Two qubits with Heisenberg exchange, and one mode with anisotropic coupling

With Pauli matrices X, Y, Z and an untruncated oscillator a, in units of a's quantum,
H = Z₁ + 2Z₂ + X₁X₂ + Y₁Y₂ + Z₁Z₂ + a†a + [(X₁ − 0.5iY₁ + 0.5X₂ − 0.25iY₂)a† + h.c.].
Bound the ground energy E from below, by sums of squares and by constraints on the ground state's moments.

Bounds are rounded outwards (lower ones down, upper ones up). Gaps and percentages come from the printed numbers.

H is real and commutes with Z₁Z₂(−1)^(a†a). A Ritz state with up to 10 quanta gives E ≤ −3.63502313, which is S ≈ 0.399 below the uncoupled level at −3.236. Dropping the square A†A with A = X₁ − 0.5iY₁ + 0.5X₂ − 0.25iY₂ + a leaves −1.5625 + 1.75Z₂ + 0.75Y₁Y₂ + Z₁Z₂, so E ≥ −4.4665, a gap of 2.1 S.

Any other squares A†A may be dropped too, if what remains acts on the qubits alone. Letting A combine a, a† and qubit operators of the same symmetry gives −3.7518, closing 86% of that gap. Further terms in A, the best pair first, with the runners-up in brackets:
Z₁a and Z₁a†: −3.6382, 99.6% closed (in their place, the pair with Z₁Z₂a would reach about −3.6394 and that with X₁X₂a −3.6883).

Pruned and rounded, such a certificate is H = R + Σ Qᵢⱼvᵢ†vⱼ, with Q positive semidefinite and given by its lower triangle:
v = (X₁, iY₁, X₂, iY₂, iZ₁Y₂, a, a†, Z₁a, Z₁a†),
Q = [1.028; 0.13, 0.267; 0.571, −0.05, 0.416; −0.37, 0.125, −0.344, 0.33; 0.303, 0.092, 0.159, −0.096, 0.109; 0.55, −0.12, 0.367, −0.281, 0.11, 0.568; 0.282, 0.107, 0.133, −0.069, 0.103, 0.055, 0.112; −0.106, 0.073, −0.037, 0.01, 0.018, −0.071, −0.017, 0.251; 0.167, 0.095, 0.037, 0.017, 0.056, 0.017, 0.071, −0.055, 0.069].
Expanding reproduces H's terms with oscillators, here up to adjoints:
X₁a: 0.55 + 0.282 + 0.073 + 0.095 = 1
iY₁a: 0.106 + 0.167 + 0.12 + 0.107 = 0.5
X₂a: 0.367 + 0.133 = 0.5
iY₂a: 0.281 − 0.069 − 0.018 + 0.056 = 0.25
a†a: 0.568 + 0.112 + 0.251 + 0.069 = 1
Z₁X₂a: −0.037 + 0.037 = 0
iZ₁Y₂a: −0.01 + 0.017 − 0.11 + 0.103 = 0
a²: 0.055 − 0.055 = 0
Z₁a²: 0.017 − 0.017 = 0
Z₁a†a: −2·0.071 + 2·0.071 = 0
What remains is R = −2.331 + 1.31Z₁ + 1.312Z₂ − 0.142X₁X₂ + 0.144Y₁Y₂ + 1.318Z₁Z₂, whose lowest eigenvalue gives E ≥ −3.652. This short version closes 98% of the first gap.

Allowing every A that is linear in the oscillator is the same as minimizing ⟨H⟩ over moments of degree 2 with all ⟨A†A⟩ ≥ 0, and gives −3.6350259. An eigenstate also has ⟨[H, O]⟩ = 0.
A ground state has ⟨O†[H, O]⟩ ≥ 0 as well, since O cannot lower its energy. One case limits the fourth moment:
O = a²: ⟨2X₁a†²a − iY₁a†²a + X₂a†²a − 0.5iY₂a†²a + 2a†²a²⟩ ≤ 0.

In the table O runs over the products whose commutator fits the degree, and ⟨Oᵢ†[H, Oⱼ]⟩ is a positive matrix. A row keeps the bound from a subset of its constraints if that came out higher.
constraints | moments | lower bound | gap/S | time
degree 2: squares | 27 | −3.6350259 | 6.9e-6 | 20 ms
and [H, O] | 27 | −3.6350243 | 2.9e-6 | 20 ms
and O†[H, O] | 27 | −3.6350243 | 2.9e-6 | 40 ms
degree 4: squares alone | 65 | −3.6350259 | 6.9e-6 | 30 ms
and O†[H, O] for O = a² | 65 | −3.6350254 | 5.7e-6 | 40 ms
and [H, O] | 65 | −3.63502389 | 1.9e-6 | 40 ms
and O†[H, O] | 65 | −3.63502389* | 1.9e-6 | 0.2 s
*Proved, but the solver was too inaccurate to tell whether these constraints give more.
Squares of degree 4 alone gain nothing, as their quartic terms cannot cancel. The solver's residuals are bounded with the ground state's ‖aᵏψ‖ ≤ 2.25ᵏ, which follows from taking those powers for O. Maximizing ⟨H⟩ under the last row's constraints gives E ≤ −3.6350211 with no trial state.

With ⟨H⟩ held below the Ritz bound, the sixth row encloses these moments of the equal mixture of ground states:
moment | first row's optimum (uncertified) | proved
⟨Z₁⟩ | 0.391 | [0.3909, 0.3911]
⟨Z₂⟩ | −0.733 | [−0.7327, −0.7326]
⟨X₁X₂⟩ | −0.576 | [−0.5763, −0.5761]
⟨Y₁Y₂⟩ | −0.616 | [−0.6163, −0.6162]
⟨Z₁Z₂⟩ | −0.656 | [−0.6559, −0.6558]
⟨X₁a⟩ | −0.439 | [−0.4387, −0.4386]
⟨iY₁a⟩ | −0.273 | [−0.2730, −0.2729]
⟨X₂a⟩ | 0.116 | [0.1161, 0.1162]
⟨iY₂a⟩ | 0.166 | [0.1657, 0.1658]